Zero-point isotope shift between ⁶⁴Zn³⁵Cl and ⁶⁴Zn³⁷Cl

The ²Σ⁺ state of ⁶⁴Zn³⁵Cl, not rotating and with electron spin ignored, is modelled in cm⁻¹ on the whole line by

H = −1.4617 d²/dx² + V, V = 25230y² − 1000y³ + 1400y⁴ − 500y⁵, y = 1 − e⁻ˣ < 1.

Here x = 1.4(r − 2.156) for a bond length r in Å, and the reduced mass 22.6044 u gives the kinetic coefficient K = 1.4617. V was fitted to CCSD(T)/def2-TZVPP energies from 1.96 to 2.55 Å (rms error 0.4 cm⁻¹ about its unrounded minimum) and made to keep a single well outside that range; the rounded numbers define H.

For ⁶⁴Zn³⁷Cl (reduced mass 23.4223 u) V is the same and K = 1.41066. With E(K) the lowest eigenvalue, bound Δ = E(1.4617) − E(1.41066), and the rms spread of r in ⁶⁴Zn³⁵Cl. All claims are about this model, not about experiment.

Bounds, including derived ones and any figure marked "at least", are rounded outwards (lower ones down, upper ones up). Percentages of Δ come from the printed bounds, and ⟨V⟩ is the printed upper bound less the kinetic energy.

Sturm's theorem gives V ≥ 25020(y − 3×10⁻⁵)² − 0.01, a Morse curve, so at each K used below

E(K) ≥ 0.99997√(25020K) − K/4 − 0.01.

This is 190.856 for ⁶⁴Zn³⁵Cl and 187.500 for ⁶⁴Zn³⁷Cl. The state exp(−px − be⁻ˣ) has kinetic energy Kp/2. For ⁶⁴Zn³⁵Cl, p = 130.97 and b = 131.5 give 95.71942 and ⟨V⟩ ≈ 95.99838, so E ≤ 191.71780, with energy variance 0.3815. For ⁶⁴Zn³⁷Cl, p = 133.27 and b = 133.8 give 93.99933 and ⟨V⟩ ≈ 94.34705, so E ≤ 188.34638, with energy variance 0.3703. From V ≥ 25000y², the next levels are at least 570.1 and 560.2. Temple's inequality subtracts 0.3815/378.38 and 0.3703/371.85, leaving the lower bounds 191.71678 and 188.34538.

Subtracting gives 2.5 ≤ Δ ≤ 4.3 with the Morse bound. But H is linear in K, so E(K) is concave, and the slope Δ/0.05104 lies between those of chords reaching a distance h further out on either side, to fictitious masses. Errors in E are then multiplied by 0.05104/h, while curvature costs more as h grows. With h = 0.2, the Morse formula gives E(1.6617) ≥ 203.469 and E(1.21066) ≥ 173.724, so

(203.469 − 191.7178)/0.2 ≤ Δ/0.05104 ≤ (188.34638 − 173.724)/0.2, or 2.99 ≤ Δ ≤ 3.74.

The table repeats this with three grades of bound on E, each also calculated at the fictitious masses. The last multiplies the trial state by a sextic in y (5 ms per mass), which gives [191.7174755, 191.7174756] and [188.3460681, 188.3460682] for the two real ones.

Δ from | Morse | Temple | Temple, 7 functions
subtraction | [2.5, 4.3] | [3.3704, 3.3725] | [3.3714073, 3.3714075]
h = 0.7 | [2.9, 4.1] | [3.01, 3.99] | [3.01, 3.99]
h = 0.2 | [2.99, 3.74] | [3.23, 3.54] | [3.23, 3.54]
h = 0.06 | [2.5, 4.2] | [3.30, 3.44] | [3.30, 3.44]
h = 0.01 | [−1.1, 7.8] | [3.330, 3.413] | [3.335, 3.408]
h = 0.003 | [−12, 18] | [3.322, 3.421] | [3.339, 3.404]

With the Morse bound, chords at h = 0.2 narrow the width from 53% of Δ to 22%. With Temple's, subtraction (0.062% of Δ) beats the best chords (2.5%, at h = 0.01). With 7 functions, subtraction (5.9×10⁻⁶% of Δ) beats the best chords (1.9%, at h = 0.003). The table's best ends give 3.3714073 ≤ Δ ≤ 3.3714075 cm⁻¹. The harmonic rule √25230·(√1.4617 − √1.41066) = 3.38261 is too high by at least 0.011; less the Morse term 0.05104/4 it is 3.36985, too low by at least 0.0015.

The slope dE/dK is ⟨−d²/dx²⟩. Chords to K = 1.4617 ± 0.001, with 11 functions, put it between 65.459 and 65.482, so Heisenberg's inequality gives Var x ≥ 1/(4·65.482). In the other direction, the sum rule Σₙ(Eₙ − E₀)|x₀ₙ|² = 1.4617 gives Var x ≤ 1.4617/(E₁ − E₀). From V ≥ 25000y², E₂ ≥ 946, and Lehmann's method with 10 functions proves E₁ − E₀ ≥ 381.211. Dividing by the scale 1.4 Å⁻¹, the rms spread of r in ⁶⁴Zn³⁵Cl lies in [4.4134, 4.4231] pm. A grid solution has 4.4184 pm, with 0.41% of the sum rule beyond n = 1 (both uncertified). The harmonic value 4.40648 pm is too low by at least 0.0069 pm.

Gaps and ratios use the printed bounds unless stated. Intermediate decimals and uncertified values are each rounded from full precision.